Confining the equilibrium size of ¹A₂″ in two electrons on three charges 2/3 (equilateral triangle)

Two electrons move in the continuum around fixed point charges: X(1), X(2) and X(3) form an equilateral triangle of side R. In atomic units Ĥ = h₁ + h₂ + 1/r₁₂ + C/R, with h = −∇²/2 − (2/3)/r_X(1) − (2/3)/r_X(2) − (2/3)/r_X(3). Here C/R is the centres' exact repulsion, so C is 3·(4/9)/1 ≈ 1.333. The point group is D3h, with X(1) at (0.58, 0, 0)R, X(2) at (−0.29, 0.50, 0)R and X(3) at (−0.29, −0.50, 0)R. E(R) is the lowest level in ¹A₂″ (transforming like z). Where is its minimum, with the shape held fixed?

Bounds are rounded outwards (lower ones down, upper ones up), C is rounded down in the bound for small R, and each chord's constant term comes from its rounded slope. Gaps and the percentage come from the printed numbers, and the gaps are rounded up.

At each size, h is replaced by certified lower bounds on its levels, and 1/r₁₂ by the smaller (Q r₁₂ Q)⁻¹ on a set Q of orbital pairs. That is Bazley's lower bound on E, and it also gives a ρ below the next level. A normalized ψ of K correlated Gaussians gives the upper bound λ, with residual r = (Ĥ − λ)ψ. For a shift c that makes Ĥ + c positive, (Ĥ − E)(Ĥ − ρ)/(Ĥ + c) ≥ 0. This weighted form of Temple's inequality puts E within the gap μ(ρ + c)/(ρ − λ) of λ, for a certified μ ≥ ⟨r|(Ĥ + c)⁻¹|r⟩, rounded up far enough to cover the rounding of λ. An uncertified scan with a small basis locates the well and guides the choice of sizes. At R = 2.58, where ρ = −0.414 and c = 1.914:

K | λ | weighted gap
8 | −0.4279 | 0.00169·1.5/0.0139 ≤ 0.1824
16 | −0.4285 | 0.000244·1.5/0.0145 ≤ 0.0253
32 | −0.42868 | 2.76×10⁻⁵·1.5/0.01468 ≤ 0.00283
64 | −0.428690 | 4.02×10⁻⁶·1.5/0.014690 ≤ 0.000411
128 | −0.4286919 | 6.80×10⁻⁷·1.5/0.0146919 ≤ 0.0000695

The well's lowest upper bound is U = −0.4286919, at R = 2.58. Other sizes, each with its own c, can do with fewer Gaussians where they lie well above that:

R | Bazley | ρ | K | λ | weighted gap | best lower bound L | seconds
0.9 | −0.0433 | −0.024 | 8 | −0.0402 | 0.00253·3.195/0.0162 ≤ 0.4990 | −0.0433 | 11
1.8 | −0.4016 | −0.382 | 8 | −0.3981 | 0.00196·1.888/0.0161 ≤ 0.2299 | −0.4016 | 14
2.35 | −0.4294 | −0.411 | 128 | −0.4270268 | 6.64×10⁻⁷·1.592/0.0160268 ≤ 0.0000660 | −0.4270928 | 87
2.51 | −0.4308 | −0.413 | 128 | −0.4285589 | 6.26×10⁻⁷·1.526/0.0155589 ≤ 0.0000614 | −0.4286203 | 93
2.58 | −0.4310 | −0.414 | 128 | −0.4286919 | 6.80×10⁻⁷·1.5/0.0146919 ≤ 0.0000695 | −0.4287614 | 91
2.645 | −0.4307 | −0.413 | 128 | −0.4285742 | 7.64×10⁻⁷·1.493/0.0155742 ≤ 0.0000733 | −0.4286475 | 91
2.8 | −0.4296 | −0.412 | 128 | −0.4275147 | 7.36×10⁻⁷·1.442/0.0155147 ≤ 0.0000685 | −0.4275832 | 91
3.5 | −0.4165 | −0.413 | 32 | −0.4148 | 2.69×10⁻⁵·1.277/0.0018 ≤ 0.0191 | −0.4165 | 19
6.5 | −0.3563 | −0.357 | 8 | −0.3503 | no bound | −0.3563 | 11
14 | −0.3175 | −0.318 | 8 | −0.305 | no bound | −0.3175 | 11

Scaling lengths by R turns R²Ĥ into a kinetic energy plus R times a fixed potential, so R²E is concave and lies above its chords. Between sizes a and b, R²(E − U) is therefore at least its own chord less |U|(R − a)(b − R). Give each size with L > U the reach w = R√((L − U)/|U|), rounded down. By Cauchy–Schwarz, E stays above U between two sizes whose reaches add up to more than the step between them:

R | L − U | w | w + next w, against the step
0.9 | 0.3853919 | 0.853 | 1.305 > 0.9
1.8 | 0.0270919 | 0.452 | 0.595 > 0.55
2.35 | 0.0015991 | 0.143 | 0.1754 > 0.16
2.51 | 0.0000716 | 0.0324 | —
2.58 | −0.0000695 | no reach | —
2.645 | 0.0000444 | 0.0269 | 0.1689 > 0.155
2.8 | 0.0011087 | 0.142 | 0.732 > 0.7
3.5 | 0.0121919 | 0.59 | 3.26 > 3
6.5 | 0.0723919 | 2.67 | 9.8 > 7.5
14 | 0.1111919 | 7.13 | —

For small R, uniting the centres and dropping the electrons' repulsion (1s², charge 2) gives E ≥ −4 + 1.3333/R, which is at least 0.44 up to R = 0.3. Its reach there is 0.427, and 1.28 > 0.6 joins it to R = 0.9. Over R ≤ 14, then, E is lowest between R = 2.51 and 2.645 (±2.6%), which proves a local minimum. The chords there, rounded down to R²E ≥ 2.8093371 − 2.1950948R and 2.8942821 − 2.2280192R, keep E above −0.428789 and −0.428783, so that minimum is in [−0.428789, −0.4286919]. Reaching R = 14 from there costs at least 0.1111919. The minimum is at least 0.015655 above separated centres with one 1s electron on a charge 2/3 and one 1s electron on another charge 2/3 (−2/9 − 2/9 = −4/9). Bazley's bounds alone first exceed U at R = 1.8 and 3.5, going outwards.